Moment hierarchy for the transverse-field Ising ferromagnet on the bilayer honeycomb lattice, J = (−0.2, −1), h = 0.8

Spins 1/2 with Pauli matrices X, Y, Z sit on the infinite bilayer honeycomb lattice. Its 2D cell has four sites (A1 to A4), and A2(−1,0) is A2 shifted by (−1,0) cells. Each cell's eight bonds form two symmetry classes:
class 1, J₁ = −0.2: A1–A2, A1–A2(−1,0), A1–A2(0,−1), A3–A4, A3–A4(1,0), A3–A4(0,1) (in a layer, making separate nets)
class 2, J₂ = −1: A1–A4, A2–A3 (rungs, making dimers)
H = Σ J ZᵢZⱼ − h Σ Xᵢ counts each bond once, with h = 0.8. Bound the ground-state energy per site, e.

Bounds and proved ranges are rounded outwards (lower ends down, upper ends up). Gaps and percentages come from the printed numbers.

Let z₁, z₂ be the means of ⟨ZZ⟩ over each class and x that of ⟨X⟩ over the sites. Then e = −0.3 z₁ − 0.5 z₂ − 0.8 x. A site's X term anticommutes with its half of its bonds, of norm 0.8. Their squares add, so e ≥ −√(0.8² + 0.8²) ≥ −1.1314.

Any state bounds e from above. These repeat a unit along the given cell vectors, perhaps with commuting or disjoint gates on top, so that interval arithmetic can evaluate them on the infinite lattice.
optimized unit | repeated by | e ≤
four unentangled spins | (1,0) (0,1) | −1 + 10⁻⁶
four spins with 8 commuting gates exp(−iθSᶻSᶻ), one a bond, in local axes | (1,0) (0,1) | −1.0124
one 16-site cluster | (2,0) (0,2) | −1.0127
one 12-site cluster joined by three 4-site gates | (1,1) (1,−2) | −1.0135

The matrix ⟨P†Q⟩ over any list of operators is positive semidefinite in every state. A ground state averaged over symmetries keeps its energy, so entries can be equated under translations and 24 point operations, and many vanish or coincide by spin symmetries and time reversal. Optimizing over the remaining entries, or moments, is a semidefinite program, whose dual certificate is verified in interval arithmetic. The list is centred on A1, with 1 included, and reach is the sum of an operator's sites' distances from the centre, in bonds. For example, with A1, A2, A4, A2(−1,0) as sites 0 to 3, the matrix's real part includes
P \ Q | Z₀ | Z₁ | Z₂ | Z₃ | iY₀
Z₀ | 1 | z₁ | z₂ | z₁ | x
Z₁ | z₁ | 1 | ⟨Z₁Z₂⟩ | ⟨Z₁Z₃⟩ | 0
Z₂ | z₂ | ⟨Z₁Z₂⟩ | 1 | ⟨Z₁Z₂⟩ | 0
Z₃ | z₁ | ⟨Z₁Z₃⟩ | ⟨Z₁Z₂⟩ | 1 | 0
iY₀ | x | 0 | 0 | 0 | 1

rung | operators added (how many) | moments | e ≥ | relative gap to −1.0135 | uncertified z₁, z₂, x | seconds
1 | X, Y, Z to reach 1 (15); H's own bond strings to reach 1 (4) | 16 | −1.0570 | 4.3% | 0.64, 0.73, 0.62 | <0.1
2 | X, Y, Z to reach 3 (87); H's own bond strings to reach 5 (40) | 138 | −1.0353 | 2.2% | 0.64, 0.75, 0.59 | <0.1
3 | other Pauli strings on bonds to reach 1 (32) | 249 | −1.0203 | 0.67% | 0.63, 0.72, 0.59 | 0.1
4 | products of spins two steps apart to reach 2 (135) | 728 | −1.0177 | 0.41% | 0.63, 0.72, 0.59 | 0.6
5 | three-spin products to reach 2 (162) | 1250 | −1.0167 | 0.32% | 0.63, 0.72, 0.59 | 2
6 | X, Y, Z to reach 4 (150); other Pauli strings on bonds to reach 3 (128); three-spin products to reach 4 (567) | 4437 | −1.0150 | 0.15% | 0.63, 0.72, 0.58 | 48
Three-spin products live on connected triples.

Starting from rung 5's −1.0167, each group of operators is either dropped or extended by one shell, and the extensions' gains were used to choose rung 6:
operators | e ≥ if dropped | next reach (how many) | moments | e ≥ if extended
X, Y, Z | −1.0182 | 4 (150) | 1997 | −1.0160
H's own bond strings | −1.0169 | 7 (76) | 1704 | −1.0166
other Pauli strings on bonds | −1.0169 | 3 (128) | 1802 | −1.0161
products of spins two steps apart | −1.0179 | not run | – | –
three-spin products | −1.0177 | 3 (486) | 2548 | −1.0156
Dropping X, Y, Z costs most, 0.0015 or 47% of that rung's gap. Of the extensions that were run, that of three-spin products gains most, 0.0011 or 34% of that rung's gap. Adding other Pauli strings on bonds gained 0.015 at first, but only 0.0002 of that is lost by dropping them now.

Rung 6 raises the −1.1314 found by hand to −1.0150, with a separate certificate that isn't printed. So −1.0150 ≤ e ≤ −1.0135. Quantum Monte Carlo on 896 sites at temperature 1/10 gives an uncertified −1.0140 ± 0.0004. Minimizing and maximizing a mean under rung 5 and e ≤ −1.0135 bounds it too.
symmetry-averaged mean | rung 6, uncertified | best trial state | proved range
z₁ | 0.634 | 0.644 | 0.509 to 0.725
z₂ | 0.724 | 0.729 | 0.649 to 0.784
x | 0.579 | 0.570 | 0.509 to 0.664
ZZ on A1–A3 (2 steps) | 0.628 | not run | 0.502 to 0.722
ZZ on A1–A1(1,0) (2 steps) | 0.614 | not run | 0.469 to 0.717
ZZ on A1–A2(1,−1) (3 steps) | 0.613 | not run | 0.451 to 0.723
ZZ on A1–A4(1,0) (3 steps) | 0.614 | not run | not run
ZZ on A1–A3(1,−1) (4 steps) | 0.613 | not run | not run

At other values of h, rung 5 and a state with commuting gates, its repeating unit and angles chosen afresh for each row, give these bounds, beside the rung's uncertified means:
h | e ≥ | e ≤ | relative gap | z₁ | z₂ | x | ZZ on A1–A3
0.2 | −0.8126 | −0.8125 | 0.012% | 0.98 | 0.98 | 0.13 | 0.98
0.4 | −0.8510 | −0.8508 | 0.024% | 0.93 | 0.94 | 0.26 | 0.93
0.6 | −0.9175 | −0.9165 | 0.11% | 0.82 | 0.85 | 0.41 | 0.82
1 | −1.1530 | −1.1418 | 0.98% | 0.34 | 0.55 | 0.78 | 0.33
1.2 | −1.3212 | −1.3097 | 0.88% | 0.16 | 0.42 | 0.89 | 0.14
1.6 | −1.6890 | −1.6844 | 0.27% | 0.09 | 0.31 | 0.94 | 0.06